Zero-point energy of ⁸⁴Kr³⁵Cl⁺ from local energies

The ¹Σ⁺ state of ⁸⁴Kr³⁵Cl⁺, not rotating, is modelled in cm⁻¹ on the whole line by

H = −1.748 d²/dx² + V, V = 22790y² − 600y³ + 1100y⁴, y = 1 − e⁻ˣ < 1.

Here x = 1.6(r − 2.171) for a bond length r in Å, and the reduced mass 24.683 u gives the kinetic coefficient K = 1.748. V was fitted to CCSD(T)/def2-TZVPP energies from 1.97 to 2.51 Å (rms error 1 cm⁻¹ about its unrounded minimum) and made to keep a single well outside that range; the rounded numbers define H.

Enclose the lowest eigenvalue E₀, and test the spectroscopic formulas for ⁸⁴Kr³⁵Cl⁺ against it. All claims are about this model, not about experiment.

Bounds, including any figure marked "at least", are rounded outwards (lower ones down, upper ones up). Slacks and percentages come from the printed numbers.

Expanding, V = 22790(x² − 1.026x³ + 0.6711x⁴ + …). Perturbation theory then gives levels Y₀₀ + ωₑ(v + ½) − ωₑxₑ(v + ½)², with ωₑ = 2√(1.748·22790) = 399.183767, ωₑxₑ = 1.692746 and Dunham's constant Y₀₀ = 0.037126.

A Morse curve D(y − η)² has levels (2v + 1)√(KD)(1 − η) − K(v + ½)². With D = 22715 and η = 4.1×10⁻⁵, V minus that curve is about −3.818×10⁻⁵ + 1.863y + 75y² − 600y³ + 1100y⁴, which is at least −0.011 (lowest at y = −0.011). So

E₀ ≥ √(1.748·22715)·0.999959 − 1.748/4 − 0.011 ≥ 198.80.

For A = d/dx + W(y), H = K A†A + U with U = V − KW² + K(1 − y)dW/dy, so E₀ ≥ min U. A linear W repeats the Morse comparison. A term wy² in W would cancel the −600y³ at w ≈ −1.50, and keeps U bounded below for |w| < √(1100/1.748) = 25.1. Take

W = −0.51315 + 114.213y − 1.5y²,
U ≈ 199.184 + 0.006646y − 9.424y² − 1.067y³ + 1096y⁴.

U has minima 199.1636 at y = −0.065 and 199.1639 at y = 0.066, so E₀ ≥ 199.163. That removes 90% of the Morse bound's slack. It is still 0.043 under the best upper bound below, 199.2055705. In an uncertified grid solution the discarded K⟨A†A⟩ accounts for 2.5×10⁻⁵ cm⁻¹, and the rest is the mean of U above the bound.

From above, take φ = exp(−113.78x − 114.3e⁻ˣ). Integrating by parts, 228.6⟨yⁿ⁺¹⟩ = (1.04 − n)⟨yⁿ⟩ + n⟨yⁿ⁻¹⟩, so ⟨y⟩ = 0.004549, ⟨y²⟩ = 0.0043752492, ⟨y³⟩ = 2.1429×10⁻⁵ and ⟨y⁴⟩ = 5.7234×10⁻⁵. The kinetic energy is 1.748·113.78/2, and

E₀ ≤ ⟨H⟩ ≈ 99.443720 + 99.711930 − 0.012857 + 0.062958, at most 199.20576.

The local energy Hφ/φ ≈ 199.324 + 7.992y − 46.73y² − 600y³ + 1100y⁴ has variance σ² = 0.21874. Also V ≥ 22700y², which puts E₁ above 593.6. Temple's inequality, E₀ ≥ ⟨H⟩ − σ²/(E₁ − ⟨H⟩), then lowers ⟨H⟩ by 0.21874/(593.6 − 199.20576) ≈ 0.000555, to E₀ ≥ 199.20519.

Now multiply φ by a polynomial F(y). Any positive ψ gives Barta's bound E₀ ≥ min Hψ/ψ, which is the factorization with W = −ψ′/ψ; a linear program chooses F for it. Temple's bound uses the F of lowest energy (Ritz's). Each slack is the distance below 199.2055705, relative to the anharmonic shift |E₀ − ωₑ/2| = 0.386.

degree ≤ | Barta | slack | Temple | slack | Ritz (upper) | time
0 | 183.88 | 3970% | 199.20519 | 0.099% | 199.20576 | 300 ms
2 | 198.57 | 165% | 199.20518 | 0.10% | 199.20575 | 400 ms
4 | 199.175 | 7.9% | 199.2055703 | 5.2×10⁻⁵% | 199.2055705 | 600 ms
6 | 199.20539 | 0.047% | 199.2055704 | 2.6×10⁻⁵% | 199.2055705 | 800 ms
8 | 199.2055638 | 0.0017% | 199.2055704 | 2.6×10⁻⁵% | 199.2055705 | 1.2 s

Barta's certificate for degree ≤ 4 is F = 1 − 0.00684y + 0.039y² + 0.528y³ + 0.193y⁴. Its local energy dips to 3387 at y = −1.811, 199.1759 at y = −0.063 and 199.1760 at y = 0.062, while φ has an rms width of 0.066 in y. Sturm's theorem shows that neither F nor (H − 199.175)(Fφ)/φ has a root with y ≤ 1.

Barta's bound passes Temple's for φ alone at degree 6. For ⁸⁴Kr³⁵Cl⁺ the best enclosure is 199.2055704 ≤ E₀ ≤ 199.2055705 cm⁻¹. Hence ωₑ/2 = 199.592 is too high by at least 0.38, ωₑ/2 − ωₑxₑ/4 = 199.1687 is too low by at least 0.036 and ωₑ/2 − ωₑxₑ/4 + Y₀₀ = 199.205823 is too high by at least 0.00025.

Gaps and ratios use the printed bounds unless stated. Intermediate decimals and uncertified values are each rounded from full precision. The final lower bound is the table's at degree 6, and the worked certificates are lower rungs.